A renormalized lower bound for a spin-½ chain with XIZ, ZIX, YY and X terms

Each site n ∈ ℤ has a spin ½, with Pauli matrices Xₙ, Yₙ, Zₙ, and

H = Σₙ [XₙZₙ₊₂ + ZₙXₙ₊₂ − YₙYₙ₊₁ − 0.5 Xₙ].

Bound the ground-state energy per site, e, by consistent marginals that a matrix-product tensor compresses.

Bounds are rounded outwards (lower ones down, upper ones up). Gaps come from the printed numbers.

Take the matrix-product state with A(↑) = [[9, −7], [7, 6]] and A(↓) = [[20, 3], [−3, 11]]. On the entries 11, 12, 22 of a symmetric M, its transfer map M → ΣAMAᵀ is [[481, −6, 58], [3, 216, −9], [58, 18, 157]], with leading eigenvalue 491.06. Contracting with the left and right fixed points [[0.852, −0.004], [−0.004, 0.148]] and [[0.852, 0.004], [0.004, 0.148]] (shown rounded) gives ⟨XₙZₙ₊₂⟩ = −0.4681, ⟨ZₙXₙ₊₂⟩ = −0.4681, ⟨YₙYₙ₊₁⟩ = 0.2715 and ⟨Xₙ⟩ = 0.6864, so e ≤ −1.5509. Bond dimension χ = 48 gives e ≤ −1.7100. The best product state found has −1.3679, which puts the correlation energy at about 0.3421. Gaps to −1.7100, in brackets below, are fractions of that.

Minimizing the energy over density matrices of a window whose left and right marginals agree gives e ≥ −2.292 on 3 sites (170%), −2.285 on 4 (168%), −1.781 on 5 (21%), −1.765 on 6 (16%) and −1.758 on 7 (14%), the last in 2 s.

Beyond six sites, keep only ω = (1⊗W⊗1)ρ(1⊗W⊗1)ᵀ, of side 4χ², where W sends the inner spins to the product of their matrices: ↑↑ → [[32, −105], [105, −13]], ↑↓ → [[201, −50], [122, 87]], ↓↑ → [[201, −122], [50, 87]], ↓↓ → [[391, 93], [−93, 112]], and so on. If R and L multiply in one more spin's matrix on the right and on the left, the next length's ω′ ⪰ 0 has tr_right ω′ = (1⊗R)ω(1⊗R)ᵀ and tr_left ω′ = (L⊗1)ω(L⊗1)ᵀ. The true state meets all these conditions whatever the tensor, so each entry below is a lower bound on e. A column ends when it stalls, closes the gap or grows costly.

sites | side of ρ | the tensor above | a χ = 3 tensor with energy −1.681 | a χ = 4 tensor with energy −1.7018
8 | 256 | −1.761 (15%), 0.2 s | −1.758 (14%), 0.4 s | −1.758 (14%), 2 s
12 | 4096 | −1.760 (15%), 0.3 s | −1.724 (4.1%), 1 s | −1.7187 (2.5%), 9 s
16 | 65536 | −1.760 (15%), 0.4 s | −1.721 (3.2%), 2 s | −1.7154 (1.6%), 18 s
24 | 2²⁴ | not run | −1.721 (3.2%), 3 s | −1.7151 (1.5%), 37 s
32 | 2³² | not run | −1.721 (3.2%), 5 s | not run

Compression leaves a gap of 0.0051 at best in this table, 9.4 times smaller than the 0.0480 of seven full sites. A random χ = 2 tensor gives −1.764 (16%) on 12 sites. Altogether −1.7151 ≤ e ≤ −1.7100. The lower bound comes from the table's entry for 24 sites and χ = 4, and the upper from the state with χ = 48, by separate certificates that are not printed.

uncertified mean | optimum on 24 sites, χ = 4 | a trial state of large χ
XₙZₙ₊₂ | −0.5535 | −0.5507
ZₙXₙ₊₂ | −0.5535 | −0.5507
YₙYₙ₊₁ | 0.3412 | 0.3310
Xₙ | 0.5336 | 0.5552